A waveguide of width 3 with one bulge

x | 0 | 3 | 4 | 6 | 12 | 13 | 14 | 18
ceiling | 3 | 2 | 5 | 5 | 4 | 1 | 1 | 2
floor | 0 | 1 | 2 | 1 | 2 | 0 | 0 | −1

Two hard walls run straight between these heights, and level beyond them. Bound the eigenvalues λₙ of −∇² below the continuum.

Bounds are rounded outwards (lower ones down, upper ones up). Gaps and percentages come from the printed numbers.

The continuum's edge is π²/9 = 1.096623. A cross-section of width w costs at least V = π²/w², so the lowest level of −f″ + Vf is a lower bound. Trial states f(x) times the local transverse ground state instead see W = V + (π²(a² + ab + b²)/3 + (a − b)²/4)/w², where a and b are the floor's and ceiling's slopes. So every level of −f″ + Wf is an upper bound (Born–Huang).

x | w | a, b | Ww²
0 to 3 | 3 to 1 | 1/3, −1/3 | 28π²/27 + 1/9 = 10.35
3 to 4 | 1 to 3 | 1, 3 | 16π²/3 + 1 = 53.64
4 to 6 | 3 to 4 | −1/2, 0 | 13π²/12 + 1/16 = 10.75
6 to 12 | 4 to 2 | 1/6, −1/6 | 109π²/108 + 1/36 = 9.989
12 to 13 | 2 to 1 | −2, −3 | 22π²/3 + 1/4 = 72.63
13 to 14 | 1 | 0, 0 | π² = 9.870
14 to 18 | 1 to 3 | −1/4, 1/4 | 49π²/48 + 1/16 = 10.14

At the energy edge − κ², the solution that decays on the left starts with f′/f = κ. By Sturm, a level lies lower exactly if f has a node or ends with f′/f < −κ. In unit steps, integrate with each step's least V at κ = 0.49, and with its largest W at κ = 0. The integration carries unrounded values.

to x | w there | least V | f′/f | largest W | f′/f
1 | 7/3 | 1.097 | 0.490 | 1.900 | 0.641
2 | 5/3 | 1.813 | 0.890 | 3.725 | 1.567
3 | 1 | 3.553 | 1.606 | 10.346 | 3.037
4 | 3 | 1.097 | 0.735 | 53.638 | 7.2
5 | 7/2 | 0.806 | 0.391 | 1.195 | 0.916
6 | 4 | 0.617 | 0.091 | 0.878 | 0.342
7 | 11/3 | 0.617 | −0.154 | 0.743 | −0.044
8 | 10/3 | 0.734 | −0.336 | 0.899 | −0.268
9 | 3 | 0.888 | −0.456 | 1.110 | −0.347
10 | 8/3 | 1.097 | −0.406 | 1.405 | −0.099
11 | 7/3 | 1.388 | 0.074 | 1.835 | 0.542
12 | 2 | 1.813 | 0.766 | 2.497 | 1.104
13 | 1 | 2.467 | 1.221 | 72.627 | 8.5
14 | 1 | 9.870 | 2.996 | 9.870 | 2.970
15 | 3/2 | 4.386 | 1.899 | 10.138 | 3.007
16 | 2 | 2.467 | 1.310 | 4.506 | 1.868
17 | 5/2 | 1.579 | 0.919 | 2.534 | 1.248
18 | 3 | 1.097 | 0.616 | 1.622 | 0.821

The first ends above −0.49 with no node, so no level is below 0.8565. The second fails to show binding. These and finer steps give these levels, where with V only the first is a bound:

step | levels with V | with W
1 | 0.8647 | unbound
1/4 | 0.9318 | 1.0340
1/32 | 0.9539 | 1.0118

Cutting off a lead 1.5 widths down with a Robin wall of coefficient κ leaves a tail that costs at least its threshold minus κ². So λₙ is at least the smaller of that and the cut region's n-th level, which finite elements bound by Lehmann–Goerisch. The same functions, with tails that decay at the rate κ, give upper bounds. Binding is the edge minus the upper bound.

n | κ | lower | upper | binding/edge | gap/binding
1 | 0.3161 | 0.996661 | 0.996663 | 9.12% | 0.0020%

Neumann cuts at x = 0 and 18 leave level 2 at or above 1.612, so exactly one level lies below the edge. Of the binding energy of λ₁, in steps of 1/32, V gives 143%, and W gives 85%.